The best order of 5 unequal parallel dipoles on a ring

5 classical particles move on a circle of radius 1: 1 of kind A (moment q = 1), 1 of kind B (moment q = 2), 1 of kind C (moment q = 3), 1 of kind D (moment q = 4) and 1 of kind E (moment q = 9). A pair at chord distance r adds qq′/r³. Find the order in the ground state, and enclose its energy E₀.

Bounds, including the cost of other orders, are rounded outwards (lower ones down, upper ones up), and the closest rival's energy down and its slack up. Percentages come from the printed bounds.

Clusters first. Each pair is best off diametrically opposite, which gives AB 1 × 0.25, AC 1 × 0.375, AD 1 × 0.5, AE 1 × 1.125, BC 1 × 0.75, BD 1 × 1, BE 1 × 2.25, CD 1 × 1.5, CE 1 × 3.375, DE 1 × 4.5. So E₀ ≥ 15.625. The sum of a triple's three such pair energies has the minimum (certified as below) ABC 2.027 (×1), ABD 2.531 (×1), ABE 4.909 (×1), ACD 3.387 (×1), ACE 6.537 (×1), ADE 8.111 (×1), BCD 4.918 (×1), BCE 9.156 (×1), BDE 11.110 (×1), CDE 13.866 (×1). Each pair lies in 3 triples, and dividing the total by 3 gives E₀ ≥ 22.18. The 5 clusters of 4, divided by 3, give 29.93.

In a fixed cyclic order a pair's angle θ stays between 0 and 2π, and with r = 2 sin(θ/2) its energy has a second derivative of at least (3/32)qq′. Under shifts δ with Σqδ = 0, the pairs' Taylor terms ½ × (3/32)qq′(δ − δ′)² add up to (57/64)Σqδ², as Σq = 19. So trial angles with net torques G (per radian) bound their whole order by E ≥ E_trial − Σ (16/57)G²/q. Take ADCBE at 0, 60.8, 136.1, 200.9, 285.7 degrees. For each later particle, a row gives the distance, the pair energy and the torque on that particle, each calculated from the angles.
A₁ | 1.012, 3.8586, 9.865 | 1.855, 0.47, 0.284 | 1.967, 0.2629, −0.073 | 1.208, 5.108, −10.113
D₂ | 1.222, 6.5814, 12.796 | 1.88, 1.204, 0.656 | 1.848, 5.7003, −3.533
C₃ | 1.072, 4.8751, 11.523 | 1.93, 3.7555, 1.531
B₄ | 1.349, 7.3387, 12.055
particle | G | slack
A₁ | 0.037 | 0.00038
D₂ | −0.054 | 0.00020
C₃ | 0.026 | 6.3×10⁻⁵
B₄ | 0.051 | 0.00037
E₅ | −0.06 | 0.00011
The rows' pair energies sum to 9.6995 + 13.4857 + 8.6306 + 7.3387. The minimum for ADCBE is therefore in [39.1533, 39.1545].

trial for ADCBE | lower | upper | gap/E₀
equal spacing | −13 | 42 | 140%
equilibrium rounded to 5° | 38.92 | 39.17 | 0.64%
equilibrium rounded to 1° | 39.098 | 39.157 | 0.15%
equilibrium rounded to 0.1° | 39.1533 | 39.1545 | 0.0031%
Measured from the final upper bound, the cluster bounds leave 60%, 43% and 24%.

The closest rival, ACDBE, taken at 0, 56.3, 131.6, 201.2, 286.2, has the torques 0.002, −0.035, −0.009, 0.002, 0.04, so it can't go below its energy less its slack, 39.1889 − 0.0002 = 39.1887. Certifying all 12 orders (up to rotation and reflection) at their equilibria, in interval arithmetic, took 0.02 s.
rank | order | spacings, each to the nearest degree | E, at least
1 | ADCBE | 61, 75, 65, 85, 74 | 39.15440
2 | ACDBE | 56, 75, 70, 85, 74 | 39.1889
3 | ADBCE | 61, 69, 64, 92, 74 | 39.367
4 | ABDCE | 50, 68, 76, 93, 73 | 39.569
5 | ACEBD | 55, 92, 85, 69, 59 | 39.641
6 | ACBDE | 56, 64, 69, 98, 73 | 39.696
7 | ABECD | 50, 84, 92, 75, 59 | 39.837
8 | ABCDE | 50, 63, 75, 98, 73 | 39.877
9 | ACBED | 55, 64, 84, 98, 59 | 39.943
10 | ABEDC | 49, 83, 98, 75, 54 | 40.23
11 | ABCED | 49, 63, 91, 98, 58 | 40.40
12 | ABDEC | 49, 68, 98, 91, 54 | 40.48
The first equilibrium's energy is at most 39.15441. So 39.15440 ≤ E₀ ≤ 39.15441, and the ground state is ADCBE. Any inequivalent order costs at least 0.034 more, about 0.087% of E₀.